From DQ towards DQG, one inequality at a time: doublet NaC at 4.2 Å, (5e, 8o)

The bond is stretched from 2.48 to 4.2 Å. H is the Coulomb Hamiltonian of 5 electrons in the 8 natural orbitals of a ²B₁ CASSCF/cc-pVDZ solution, with 6 inner orbitals (4 a₁, 1 b₁, 1 b₂) kept full. This finite model is defined by its integrals in double precision, and its lower bounds say nothing about the continuum.

Orbitals (C2v labels; main atomic weights; outer means beyond the valence shells):
1 (a₁): C 2sσ
2 (a₁): σ; C 2p 51%, Na 3s 49%
3 (b₁): C 2pπ
4 (a₁): σ*; Na 3s 51%, C 2p 49%
5 (b₂): C 2pπ
6 (a₁): outer C d
7 (b₁), 8 (b₂): outer C dπ

The determinant Φ with occupations |22100000⟩ and unpaired spins up lies at −199.4190 hartree. E is H's lowest doublet eigenvalue, in millihartree (mEh) from there, and −E will be called the correlation energy. Starting from the DQ lower bound, how much does each short violated inequality of type G buy?

Energy bounds are rounded outwards (lower ones down, upper ones up). The gaps and percentages that follow come from the printed numbers.

⟨H⟩ is linear in the one- and two-electron density matrices (the moments), so its minimum under conditions that every state obeys is a lower bound, here certified in interval arithmetic. The minimizing moments are called the optimum. With annihilators a, occupations n = a†a and their total N, ⟨B†B⟩ ≥ 0 for any linear combination B of monomials aa (D), a†a† (Q) or a†a (G). With S_z = S = 1/2, the sum rules are ⟨X(N↑ − 3)⟩ = ⟨X(N↓ − 2)⟩ = ⟨XS₊⟩ = 0 for X = 1 or a†a.

Full CI (252 ²B₁ functions) gives a state Ψ with the leading weights |22100000⟩ 0.477, |20120000⟩ 0.276, |21110000⟩ 0.213, |02102000⟩ 0.010, |00122000⟩ 0.0059, |01112000⟩ 0.0046 and occupations 1.945, 1.204, 0.999, 0.791, 0.045, 0.006, 0.006, 0.004. With such a weight, Φ may lie well above the Hartree–Fock determinant, which would make relative gaps look smaller. Another doublet lies only about 21 mEh higher, so an optimum may resemble a mixture of states more than Ψ. Ψ proves E ≤ −163.10 and is numerically exact, so a lower bound's gap to that is its own slack. DQ gives E ≥ −301.0, a gap of 85% of the correlation energy, and DQG gives E ≥ −177.85 (9.0%, in 0.5 s). Each step below finds a few monomials that expose a violation in the last optimum, imposes the condition on all their combinations (a small block of its matrix), and minimizes again. Progress is given as a share of the way from DQ to DQG. Moments are uncertified, and those of the DQ optimum include the occupations 1.665, 1.177, 0.746, 0.811, 0.518, 0.032, 0.031, 0.020.

Step 1. The optimum violates G on orbitals 2 [σ], 4 [σ*] and 5 [C 2pπ]. Take B₁ = a†₄↑a₅↓ and B₂ = a†₂↑a₅↓.
rounded mean of | Ψ | DQ
B₁†B₁ = (1−n₄↑)n₅↓ = n₅↓ − n₄↑n₅↓ | 0.013 | −0.015
B₂†B₂ = (1−n₂↑)n₅↓ = n₅↓ − n₂↑n₅↓ | 0.008 | −0.032
B₁†B₂ = −n₅↓a†₂↑a₄↑ | 0.005 | −0.206
The last column's −0.032 for B₂ is already impossible, and the cross term makes it worse. For B = B₁ + B₂, ⟨B†B⟩ = −0.015 − 0.032 − 2×0.206 = −0.459, against 0.031 in Ψ. Then E ≥ −295.9, up by 5.1, and 4.1% of the way.

Step 2. The optimum violates G on orbital 1 [C 2sσ]. For B = a†₁↑a₁↓, B†B = (1−n₁↑)n₁↓ = n₁↓ − n₁↑n₁↓ has the mean 0.002 in Ψ, but −0.064 in that optimum. Then E ≥ −285.8, up by 10.1, and 12% of the way.

Step 3. The optimum violates G on orbitals 2 [σ], 3 [C 2pπ] and 4 [σ*]. Take B₁ = a†₂↑a₃↓ and B₂ = a†₄↑a₃↓.
rounded mean of | Ψ | after step 2
B₁†B₁ = (1−n₂↑)n₃↓ = n₃↓ − n₂↑n₃↓ | 0.003 | 0.011
B₂†B₂ = n₃↓(1−n₄↑) = n₃↓ − n₃↓n₄↑ | 0.003 | 0.006
B₁†B₂ = −n₃↓a†₄↑a₂↑ | 0.000 | −0.063
In the last column the cross term's size exceeds the Cauchy–Schwarz limit √(0.011×0.006) = 0.008. For B = B₁ + B₂, ⟨B†B⟩ = 0.011 + 0.006 − 2×0.063 = −0.109, against 0.006 in Ψ. Then E ≥ −285.7, up by 0.1, and 12% of the way.

Step 4. The optimum violates G on orbitals 2 [σ], 4 [σ*] and 5 [C 2pπ]. Take B₁ = a†₄↑a₂↑, B₂ = n₅↑ and B₃ = a†₂↓a₄↓.
rounded mean of | Ψ | after step 3
B₁†B₁ = n₂↑(1−n₄↑) = n₂↑ − n₂↑n₄↑ | 0.525 | 0.569
B₂†B₂ = n₅↑ | 0.022 | 0.309
B₃†B₃ = (1−n₂↓)n₄↓ = n₄↓ − n₂↓n₄↓ | 0.319 | 0.288
B₁†B₂ = n₅↑a†₂↑a₄↑ | −0.005 | 0.173
B₁†B₃ = a†₂↑a₄↑a†₂↓a₄↓ = a†₂↑a†₂↓a₄↓a₄↑ | −0.371 | −0.370
B₂†B₃ = n₅↑a†₂↓a₄↓ | 0.005 | 0.154
For B = B₁ − B₂ + B₃, the last column gives ⟨B†B⟩ = 0.569 + 0.309 + 0.288 − 2×0.173 − 2×0.370 − 2×0.154 = −0.228, against 0.124 in Ψ. Then E ≥ −283.7, up by 2.0, and 14% of the way.

Step 5. The optimum violates G on orbitals 2 [σ], 4 [σ*] and 5 [C 2pπ]. Take B₁ = a†₄↑a₅↑ and B₂ = a†₂↑a₅↑.
rounded mean of | Ψ | after step 4
B₁†B₁ = (1−n₄↑)n₅↑ = n₅↑ − n₄↑n₅↑ | 0.012 | 0.104
B₂†B₂ = (1−n₂↑)n₅↑ = n₅↑ − n₂↑n₅↑ | 0.008 | 0.101
B₁†B₂ = −n₅↑a†₂↑a₄↑ | 0.005 | −0.141
In the last column the cross term's size exceeds the Cauchy–Schwarz limit √(0.104×0.101) = 0.102. For B = B₁ + B₂, ⟨B†B⟩ = 0.104 + 0.101 − 2×0.141 = −0.077, against 0.030 in Ψ. Then E ≥ −282.8, up by 0.9, and 15% of the way.

Step 6. The optimum violates G on orbitals 1 [C 2sσ], 2 [σ] and 6 [outer C d]. Take B₁ = a†₁↑a₂↓ and B₂ = a†₂↑a₆↓.
rounded mean of | Ψ | after step 5
B₁†B₁ = (1−n₁↑)n₂↓ = n₂↓ − n₁↑n₂↓ | 0.012 | 0.010
B₂†B₂ = (1−n₂↑)n₆↓ = n₆↓ − n₂↑n₆↓ | 0.000 | 0.008
B₁†B₂ = a†₂↓a₁↑a†₂↑a₆↓ = −a†₂↑a†₂↓a₆↓a₁↑ | 0.000 | 0.039
In the last column the cross term's size exceeds the Cauchy–Schwarz limit √(0.010×0.008) = 0.009. For B = B₁ − B₂, ⟨B†B⟩ = 0.010 + 0.008 − 2×0.039 = −0.060, against 0.012 in Ψ. Then E ≥ −282.5, up by 0.3, and 15% of the way.

Step 7. The optimum violates G on orbitals 1 [C 2sσ], 2 [σ], 3 [C 2pπ], 4 [σ*] and 6 [outer C d]. Take B₁ = a†₄↑a₂↓, B₂ = a†₃↑a₃↓ and B₃ = a†₁↑a₆↓.
rounded mean of | Ψ | after step 6
B₁†B₁ = n₂↓(1−n₄↑) = n₂↓ − n₂↓n₄↑ | 0.493 | 0.443
B₂†B₂ = (1−n₃↑)n₃↓ = n₃↓ − n₃↑n₃↓ | 0.148 | 0.125
B₃†B₃ = (1−n₁↑)n₆↓ = n₆↓ − n₁↑n₆↓ | 0.000 | 0.001
B₁†B₂ = a†₂↓a₄↑a†₃↑a₃↓ = −a†₂↓a†₃↑a₄↑a₃↓ | −0.265 | −0.236
B₁†B₃ = a†₂↓a₄↑a†₁↑a₆↓ = −a†₁↑a†₂↓a₆↓a₄↑ | −0.001 | −0.039
B₂†B₃ = a†₃↓a₃↑a†₁↑a₆↓ = −a†₁↑a†₃↓a₆↓a₃↑ | 0.000 | −0.032
For B = B₁ + 2B₂ + 2B₃, the last column gives ⟨B†B⟩ = 0.443 + 4×0.125 + 4×0.001 − 4×0.236 − 4×0.039 − 8×0.032 = −0.409, against 0.021 in Ψ. Then E ≥ −280.4, up by 2.1, and 17% of the way.

Step 8. The optimum violates G on orbitals 1 [C 2sσ], 2 [σ], 3 [C 2pπ] and 7 [outer C dπ]. Take B₁ = a†₁↑a₂↓ and B₂ = a†₃↑a₇↓.
rounded mean of | Ψ | after step 7
B₁†B₁ = (1−n₁↑)n₂↓ = n₂↓ − n₁↑n₂↓ | 0.012 | 0.018
B₂†B₂ = (1−n₃↑)n₇↓ = n₇↓ − n₃↑n₇↓ | 0.001 | 0.001
B₁†B₂ = a†₂↓a₁↑a†₃↑a₇↓ = a†₂↓a†₃↑a₇↓a₁↑ | 0.000 | −0.045
In the last column the cross term's size exceeds the Cauchy–Schwarz limit √(0.018×0.001) = 0.004. For B = B₁ + B₂, ⟨B†B⟩ = 0.018 + 0.001 − 2×0.045 = −0.071, against 0.013 in Ψ. Then E ≥ −279.9, up by 0.5, and 17% of the way.

Step 9. The optimum violates G on orbitals 1 [C 2sσ] and 5 [C 2pπ]. Take B₁ = a†₅↑a₅↓ and B₂ = a†₁↑a₁↓.
rounded mean of | Ψ | after step 8
B₁†B₁ = (1−n₅↑)n₅↓ = n₅↓ − n₅↑n₅↓ | 0.002 | 0.004
B₂†B₂ = (1−n₁↑)n₁↓ = n₁↓ − n₁↑n₁↓ | 0.002 | 0.000
B₁†B₂ = a†₅↓a₅↑a†₁↑a₁↓ = a†₁↑a†₅↓a₅↑a₁↓ | −0.001 | 0.024
In the last column B₂ has a mean square of about zero, which by Cauchy–Schwarz leaves no room for such a cross term. For B = B₁ − B₂, ⟨B†B⟩ = 0.004 + 0.000 − 2×0.024 = −0.044, against 0.006 in Ψ. Then E ≥ −279.2, up by 0.7, and 18% of the way.

Step 10. The optimum violates G on orbitals 1 [C 2sσ], 2 [σ], 5 [C 2pπ] and 8 [outer C dπ]. Take B₁ = a†₅↑a₁↑, B₂ = a†₁↓a₅↓ and B₃ = a†₂↑a₈↑.
rounded mean of | Ψ | after step 9
B₁†B₁ = n₁↑(1−n₅↑) = n₁↑ − n₁↑n₅↑ | 0.975 | 0.723
B₂†B₂ = (1−n₁↓)n₅↓ = n₅↓ − n₁↓n₅↓ | 0.023 | 0.044
B₃†B₃ = (1−n₂↑)n₈↑ = n₈↑ − n₂↑n₈↑ | 0.002 | 0.013
B₁†B₂ = a†₁↑a₅↑a†₁↓a₅↓ = a†₁↑a†₁↓a₅↓a₅↑ | −0.141 | −0.176
B₁†B₃ = a†₁↑a₅↑a†₂↑a₈↑ = a†₁↑a†₂↑a₈↑a₅↑ | 0.011 | 0.105
B₂†B₃ = a†₅↓a₁↓a†₂↑a₈↑ = −a†₂↑a†₅↓a₈↑a₁↓ | −0.002 | 0.011
For B = B₁ + 2B₂ − 2B₃, the last column gives ⟨B†B⟩ = 0.723 + 4×0.044 + 4×0.013 − 4×0.176 − 4×0.105 − 8×0.011 = −0.261, against 0.483 in Ψ. Then E ≥ −277.1, up by 2.1, and 19% of the way.

Some later steps, taken in the same way:
step | type | the block's lowest eigenvalue | E ≥ | of the way | gap over −E
15 | G | −0.023 | −272.6 | 23% | 67%
20 | G | −0.015 | −271.6 | 24% | 67%
30 | G | −0.021 | −264.9 | 29% | 62%
40 | G | −0.0099 | −261.7 | 32% | 60%

At step 10, withdrawing the block of step 1, 2, 3, 4, 5, 6, 7, 8, 9 or 10 would cost 4.9, under 0.1, 0.4, 1.6, 0.8, 0.1, 2.3, 0.7, 0.7 or 2.1 mEh. After step 40, the whole matrix still has an eigenvalue of −0.19 in G.